Casimir inequalities for the spin-(½, ½, 1) Heisenberg strip of corner-sharing triangles with pendant spins

Each cell n ∈ ℤ has spins aₙ, bₙ and cₙ of lengths ½, ½ and 1 (ħ = 1), and

H = Σₙ [aₙ·bₙ + bₙ·aₙ₊₁ + aₙ·aₙ₊₁ + bₙ·cₙ].

Bound the ground-state energy per cell, e, in exact rationals by adding angular momenta.

Bounds and percentage ranges are rounded outwards (lower ends down, upper ends up). The gap and percentages come from the printed bounds.

Averaged over n, let x = ⟨aₙ·bₙ + bₙ·aₙ₊₁⟩/2, y = ⟨aₙ·aₙ₊₁⟩ and z = ⟨bₙ·cₙ⟩, so that e = 2x + y + z. A block here is two groups of spins, with one coupling inside each and one between them. The pairs in a group of total length A add up to [A(A + 1) − Σs(s + 1)]/2, and groups of lengths A ≥ B have a scalar product in [−B(A + 1), AB]. A block's lowest level, averaged over its images under the lattice's symmetries, is a linear inequality on the means, and a linear program combines these.

Single bonds give x ≥ −3/4, y ≥ −3/4 and z ≥ −1, so e ≥ −3/2 − 3/4 − 1 = −13/4 = −3.25.

Blocks of three spins:
- (a₁ + b₁ + a₂)² ≥ 3/4 (spin ½ or more) puts its three pairs' sum at or above (3/4 − 3×3/4)/2, so 2x + y ≥ −3/4 (the last optimum had −9/4).
Then e = (2x + y) + z ≥ −3/4 − 1 = −7/4 = −1.75. An optimal point is x = −1/8, y = −1/2, z = −1. Such blocks of four, five or six gain nothing in x, y and z alone.

Bring in the uncoupled p = ⟨aₙ·cₙ + cₙ·aₙ₊₁⟩/2, which must cancel in the end:
- With a₁ + c₁ + a₂ of length 0, 1 or 2, 4 b₁·(a₁ + c₁ + a₂) + a₁·c₁ + a₁·a₂ + c₁·a₂ is at least 0 − 7/4 = −7/4, −4 − 3/4 = −19/4 or −6 + 5/4 = −19/4, so 8x + y + 4z + 2p ≥ −19/4.
- a₂·(a₁ + a₃) ≥ −½×(1 + 1), so y ≥ −1/2.
- With a₁ + a₂ of length 0 or 1, −c₁·(a₁ + a₂) + a₁·a₂ is at least 0 − 3/4 = −3/4 or −1 + 1/4 = −3/4, so y − 2p ≥ −3/4.
Then e = (1/4)(8x + y + 4z + 2p) + (1/2)y + (1/4)(y − 2p) ≥ −19/16 − 1/4 − 3/16 = −13/8 = −1.625. An optimal point is x = −1/8, y = −1/2, z = −7/8, p = 1/8.

All two-group blocks of up to six among seven consecutive spins (ordered a₁, b₁, c₁, a₂, …), with 13 unknowns, stay at −13/8. The uncoupled p was picked with hindsight, by trying subsets of the means in this program's certificate.

From above, take products of blocks in which two groups at full length are coupled to their least total spin. The projection theorem gives the moments, and a bond between blocks has their product. Periods of 1, 2 and 3 cells were searched.
- Single spins, repeated every cell: point a₁, c₁ up and b₁ down. Then x = −1/4, y = 1/4 and z = −1/2, so e ≤ −3/4 = −0.75.
- Pairs, repeated every two cells: couple a₁ with a₂ to a singlet, so that ⟨a₁·a₂⟩ = −3/4; couple c₁ with b₁ to total spin ½, pointing up, so that ⟨b₁·c₁⟩ = −1, ⟨cᶻ₁⟩ = 2/3 and ⟨bᶻ₁⟩ = −1/6; likewise c₂ with b₂, pointing up. Then x = 0, y = (−3/4 + 0)/2 = −3/8 and z = −1, so e ≤ −11/8 = −1.375.
- Up to five spins: nothing lower was found.

Numerically, weighted clusters of 11 spins certify e ≥ −1.565 (1 s for the best cluster tried), and a matrix-product state of bond dimension 32 certifies e ≤ −1.521 (2 s). The gap between the rational bounds −13/8 and −11/8 is 0.250, about 16% of |e| ≈ 1.521. By the numerical bounds, the rational lower bound's own error is 24 to 42% of that gap.

The matrix-product state has x = −0.089, y = −0.386, z = −0.959 and p = 0.125 (uncertified). Its excess over −13/8, which includes its own error, is the sum of each inequality's slack times its multiplier:

inequality | slack | multiplier | product
8x + y + 4z + 2p ≥ −19/4 | 0.066 | 1/4 | 0.017
y ≥ −1/2 | 0.114 | 1/2 | 0.057
y − 2p ≥ −3/4 | 0.114 | 1/4 | 0.029

These products, from the rounded means, add up to 0.103.